Bose–Bose mixture on the fluorite lattice at filling 1/2 + 1/2

Each site of the infinite fluorite lattice (fcc A sites, bonded to B sites in all the tetrahedral holes) holds any number of bosons a and b, with n = n_a + n_b. An A site (1/3 of all) has 8 neighbours, and a B site has 4 neighbours.
H = −Σ_⟨ij⟩ K_ij + Σ u_i, with K_ij = a_i†a_j + b_i†b_j + h.c. and u = 30n_a(n_a − 1) + 30n_b(n_b − 1) + 30n_a n_b.
Bound e, the lowest energy per site at mean density ⟨n_a⟩ = 1/2 and ⟨n_b⟩ = 1/2.

Bounds and percentage ranges are rounded outwards (lower ends down, upper ends up). Gaps and other percentages come from the printed numbers.

Anderson's bound writes H as a sum of overlapping cluster Hamiltonians h, each at least its lowest level. A chemical potential handles the density: replacing u by v = u − 15n shifts e by −15. Each h conserves N = Σ n, so small N can be diagonalized (levels at or near the minimum are rounded down, to certified floors). For the tail of large N, h is bounded by a sum of one-site floors, since ±K_ij ≤ n_i + n_j, and minimizing over the composition gives u ≥ (45/2)n² − 30n.
A bond, from A to B, has h = −K₁₂ + (1/8)v₁ + ¼v₂. On |0, ab⟩, |b, a⟩, |a, b⟩, |ab, 0⟩ it is [0, −1, −1, 0; −1, −45/8, 0, −1; −1, 0, −45/8, −1; 0, −1, −1, 0]. For N = 0…3 the lowest levels, with their (N_a, N_b), are 0, −4.183 (1, 0), −6.2637 (1, 1), −4.588 (2, 1). For whole n the floor is 2.8125n² − 6.625n ≥ 5n − 12 on A and 5.625n² − 12.25n ≥ 5n − 12 on B, so h ≥ 5N − 24, which is at least −4 from N = 4 on. So e ≥ 15 + 8/3 × (−6.2637) ≥ −1.704.

Trial states bound e from above. The best Gutzwiller product of one-site states that was found has n = 1. On-site energy 0 and hopping 0 give e ≤ 0.000. Products of clusters of 2 and 1 sites, holding 1/8 of the bonds, give −0.044. Those of 3 sites, holding 1/4 of the bonds, give −0.075. A pair gas starts from n = 1 everywhere, each boson in the same superposition, with energy 0. Exciting a bond to the normalized first-order correction to its two sites costs Δ = 36, with matrix element τ = 0.6√10. Let ψ be the square root of a distribution that excites disjoint bonds with weight y² each, y = 0.051. As ψ ≥ 0 and no off-diagonal element of H is positive, other hops can be dropped, and a bond that is excited with probability w adds at most w(Δ − 2τ/y). The monomer–dimer recursion gives w ≥ 0.0025289. With 8/3 bonds per site that adds at most −0.2590, so e ≤ −0.259.

In the table, a cluster's bonds first have equal weights within a class, each with its share of its ends. Then each u, n_a, n_b and bond gets its own weight. The chemical potential is optimized for every entry. Sectors up to the listed N are certified one by one, on symmetric states, which hold the lowest level by Perron–Frobenius. Gaps from the reweighted bounds to −0.259 are relative to T = 0.502, the size of the retained hopping energy in the pair gas.
clusters | sites | N ≤ | states in the largest sector | e ≥ (equal) | e ≥ (reweighted) | gap | seconds
bonds | 2 | 18 | 100 | −1.703 | −1.703 | 288% | 1
pairs of adjacent bonds | 3, 3 | 7 | 78 | −1.077 | −0.967 | 141% | 0.7
4-rings | 4 | 8 | 349 | −0.852 | −0.852 | 118% | 0.5

At the optimum the 4-site cluster has N = 4. Thus −0.852 ≤ e ≤ −0.259, and the Gutzwiller bound is too high by 51% to 170% of T.

With the hopping scaled by s, using reweighted 4-rings:
s | e ≥ | Gutzwiller e ≤
1/4 | −0.051 | 0.000
1/2 | −0.207 | 0.000
3/4 | −0.471 | 0.000
5/4 | −1.350 | −0.036
3/2 | −1.961 | −0.321
2 | −3.481 | −1.416
As e is concave in s, the true hopping energy at s = 1 is at least (−3.481 + 0.259)/1 = −3.222 and at most (−0.259 + 0.051)/0.75 < −0.277.